Thermal correlation of the spin-½ Heisenberg antiferromagnet in a field on the triangular lattice at T = 16

The infinite triangular lattice has a site at each integer (x,y). Bonds join sites that differ by (1,0), (0,1) or (1,−1). Each site has Pauli matrices σ = (X, Y, Z), and H is the sum of σᵢ·σⱼ over bonds and −2 Zᵢ over sites. Bound ⟨Z₁Z₂⟩, where spin 1 is on the site at (0,0) and spin 2 is on the site at (1,0), in any equilibrium state at temperature T = 16 that has all of H's symmetries.

Bounds are rounded outwards (lower ones down, upper ones up), unless marked "about". Gaps come from the printed numbers.

In equilibrium no local operator a can lower the free energy, which gives the energy–entropy balance ⟨a†[H,a]⟩/T ≥ ⟨a†a⟩ ln(⟨a†a⟩/⟨aa†⟩). The right side is convex, and so at least its tangent (1 + t)⟨a†a⟩ − c⟨aa†⟩ whenever c ≥ eᵗ.

Number the nearby sites 3 = (−1,0), 4 = (0,1), 5 = (0,−1), 6 = (1,−1), 7 = (−1,1), 8 = (2,0), 9 = (1,1), 10 = (2,−1). Then [H, X₁] = −2iZ₁Y₂ − 2iZ₁Y₃ + 2iY₁Z₂ + 2iY₁Z₃ − 2iZ₁Y₄ − 2iZ₁Y₅ + 2iY₁Z₄ + 2iY₁Z₅ − 2iZ₁Y₆ − 2iZ₁Y₇ + 2iY₁Z₆ + 2iY₁Z₇ − 4iY₁ and [H, Z₁] = −2iY₁X₂ − 2iY₁X₃ + 2iX₁Y₂ + 2iX₁Y₃ − 2iY₁X₄ − 2iY₁X₅ + 2iX₁Y₄ + 2iX₁Y₅ − 2iY₁X₆ − 2iY₁X₇ + 2iX₁Y₆ + 2iX₁Y₇, and so on. Symmetry, with complex conjugation, reduces the averages needed below to m₁ = ⟨Z₁Z₂⟩, m₂ = ⟨X₁X₂⟩, m₃ = ⟨Z₂Z₃⟩, m₄ = ⟨Z₂Z₅⟩ and m₅ = ⟨Z₁⟩. Each inequality is scaled to whole numbers.

For a lower bound:
The positive operator (1 + Z₂Z₄)(1 + Z₁Z₄) gives 1 + 3m₁ ≥ 0.
So m₁ ≥ −1/3.

For an upper bound:
a = X₁X₂ + Y₁Y₂ has ⟨a†a⟩ = 2 − 2m₁, ⟨aa†⟩ = 2 − 2m₁ and ⟨a†[H,a]⟩ = −24m₁ − 40m₂ + 8m₃ + 16m₄, and with t = 0, c = 1 gives −3m₁ − 5m₂ + m₃ + 2m₄ ≥ 0.
a = X₂ − X₁Z₂ + iY₁ − iZ₁Y₂ has ⟨a†a⟩ = 4 + 4m₁, ⟨aa†⟩ = 4 − 4m₁ and ⟨a†[H,a]⟩ = −8 − 64m₁ − 80m₂ − 8m₃ − 16m₄ + 16m₅, and with t = 0, c = 1 gives −1 − 24m₁ − 10m₂ − m₃ − 2m₄ + 2m₅ ≥ 0.
a = X₂ + X₁ − iY₁Z₂ − iZ₁Y₂ has ⟨a†a⟩ = 4 + 4m₁, ⟨aa†⟩ = 4 − 4m₁ + 8m₂ and ⟨a†[H,a]⟩ = −56m₁ − 80m₂ − 8m₃ − 16m₄ + 32m₅, and with t = 1/8, c = 17/15 gives 1 − 376m₁ + 122m₂ − 15m₃ − 30m₄ + 60m₅ ≥ 0.
a = X₂ − iY₂ has ⟨a†a⟩ = 2 + 2m₅, ⟨aa†⟩ = 2 − 2m₅ and ⟨a†[H,a]⟩ = 8 − 24m₁ − 24m₂ − 16m₅, and with t = 1/4, c = 9/7 gives 8 − 21m₁ − 21m₂ − 85m₅ ≥ 0.
Added with weights 66, 8, 4, 3, these make 20 − 1957m₁ + 15m₂ − 2m₃ − 4m₄ + m₅ ≥ 0. As no m exceeds 1 in size, m₁ ≤ 42/1957, about 0.021.

Imposing this for every a on k connected sites, at 12 equally spaced t up to ±0.6875, with stationarity and positive density matrices on k + 1 sites, is a semidefinite program. Gaps are relative to the size of the last interval's midpoint, −0.0555.
k | shapes of k sites | unknown averages | m₁ ≥ | m₁ ≤ | gap | time
1 | 1 | 3 | −1.000 | 0.339 | 2413% | 0.09 s
2 | 1 | 15 | −0.236 | 0.002 | 429% | 0.2 s
3 | 3 | 98 | −0.097 | −0.014 | 150% | 5 s

At k = 3, the range is [−0.334, 1.000] without the balance inequalities, [−0.193, −0.007] with only the negative t, [−0.097, −0.011] with only the positive t, and [−0.100, −0.013] with four t up to ±0.5625. Leaving out stationarity changes neither end by as much as 0.001. At other temperatures, with the t spaced to suit, it is [−0.018, −0.011] at T = 64, [−0.038, −0.016] at T = 32, [−0.232, 0.015] at T = 8 and [−0.316, 0.070] at T = 4.